Testing whether energies add for a cosh-type well on the line

(a) A particle on the line has H = −d²/dx² + V with V = cosh⁴x − 2 sech²x + sech⁴x (ħ²/2m = 1). E₀ is its lowest energy. The ground state has no node, so work among even states. Put y = sech²x ∈ (0, 1], so that y′ = −2y tanh x, tanh²x = 1 − y and V = 1/y² − 2y + y². Let e₁ and e₂ be the corresponding energies with V replaced by V₁ = 1/y² and by V₂ = y² − 2y. Prove or refute the claim E₀ ≥ e₁ + e₂.
(b) As in (a), with V = cosh⁴x − 6 sech²x + sech⁴x (which becomes 1/y² − 6y + y²) and V₂ = y² − 6y.

Bounds are rounded outwards (lower ones down, upper ones up). Percentages and bounds on e₁ + e₂ come from the rounded numbers as printed.

(a) Adding the two Hamiltonians counts the kinetic energy twice, so the claim is not automatic. For real W(x), integrating ‖ψ′ + Wψ‖² by parts gives H = A†A + U, with A = d/dx + W and U = V + W′ − W². As A†A ≥ 0, H ≥ inf U, and a number lies under U if the difference can be written with no negative term.

For V₁. With W = (a/y + b) tanh x, U = (1 − a²)/y² + (a² − 2ab + 2a)/y + 2ab − b² − a + (b² + b)y, and inf U is largest near a = 1.00 and b = 0.919. For W = (1/y + 1) tanh x,
  W′ = 2/y − 1 + y and W² = 1/y² + 1/y − 1 − y
  U = 1/y + 2y
  y(U − 14/5) = 1 − 14y/5 + 2y² = 2(y − 7/10)² + 1/50 ≥ 0
so e₁ ≥ 14/5 = 2.8.

For V₂. With W = a tanh x, U = −a² + (a² + a − 2)y + y², and inf U is largest near a = 0.583. For W = (1/2) tanh x,
  W′ = y/2 and W² = 1/4 − y/4
  U = −1/4 − 5y/4 + y²
  U + 41/64 = 25/64 − 5y/4 + y² = (y − 5/8)² ≥ 0
so e₂ ≥ −41/64 > −0.65.

For V. Take ψ = (1 − y/2)φ with φ = sech⁴x, so that ψ′/φ = (3y − 4) tanh x. Averaging over the normalized φ², ⟨yⁿ⁺¹⟩/⟨yⁿ⟩ = 2(n + 4)/(2n + 9), so ⟨1/y²⟩ = 35/24, ⟨1/y⟩ = 7/6, ⟨y⟩ = 8/9, ⟨y²⟩ = 80/99, ⟨y³⟩ = 320/429 and ⟨y⁴⟩ = 896/1287. Then
  norm = ⟨1 − y + y²/4⟩ = 1 − 8/9 + 20/99 = 31/99
  kinetic = ⟨16 − 40y + 33y² − 9y³⟩ = 16 − 320/9 + 80/3 − 960/143 = 512/1287
  potential = ⟨1/y² − 1/y + 1/4 − 2y + 3y² − 3y³/2 + y⁴/4⟩ = 35/24 − 7/6 + 1/4 − 16/9 + 80/33 − 160/143 + 224/1287 = 835/3432
and E₀ ≤ (512/1287 + 835/3432)/(31/99) = 6601/3224 < 2.05.

So E₀ ≤ 2.05 < 2.15 ≤ e₁ + e₂, and the claim is false. Numerically (uncertified) e₁ ≈ 2.945, e₂ ≈ −0.515 and E₀ ≈ 1.996, so the sum is off by 22% of the zero-point energy.

(b) For V₁. With W = (a/y + b) tanh x, U = (1 − a²)/y² + (a² − 2ab + 2a)/y + 2ab − b² − a + (b² + b)y, and inf U is largest near a = 1.00 and b = 0.919. For W = (1/y + 1) tanh x,
  W′ = 2/y − 1 + y and W² = 1/y² + 1/y − 1 − y
  U = 1/y + 2y
  y(U − 14/5) = 1 − 14y/5 + 2y² = 2(y − 7/10)² + 1/50 ≥ 0
so e₁ ≥ 14/5 = 2.8.

For V₂. With W = a tanh x, U = −a² + (a² + a − 6)y + y², and inf U is largest near a = 1.67. For W = (5/3) tanh x,
  W′ = 5y/3 and W² = 25/9 − 25y/9
  U = −25/9 − 14y/9 + y²
  U + 274/81 = 49/81 − 14y/9 + y² = (y − 7/9)² ≥ 0
so e₂ ≥ −274/81 > −3.39.

For V. The state ψ = (sech x)^a has ⟨yⁿ⁺¹⟩/⟨yⁿ⟩ = 2(a + n)/(2a + 2n + 1), and kinetic energy a²/(2a + 1). So ⟨H⟩ = a²/(2a + 1) + (2a − 1)(2a − 3)/(4(a − 1)(a − 2)) − 12a/(2a + 1) + 4a(a + 1)/((2a + 1)(2a + 3)), which has a minimum near a = 3.54, and a = 4 gives E₀ ≤ 16/9 + 35/24 − 16/3 + 80/99 = −1021/792 < −1.28.

So E₀ ≤ −1.28 < −0.59 ≤ e₁ + e₂, and the claim is false. Numerically (uncertified) e₁ ≈ 2.945, e₂ ≈ −3.328 and E₀ ≈ −1.423, so the sum is off by 40% of the zero-point energy (2.58).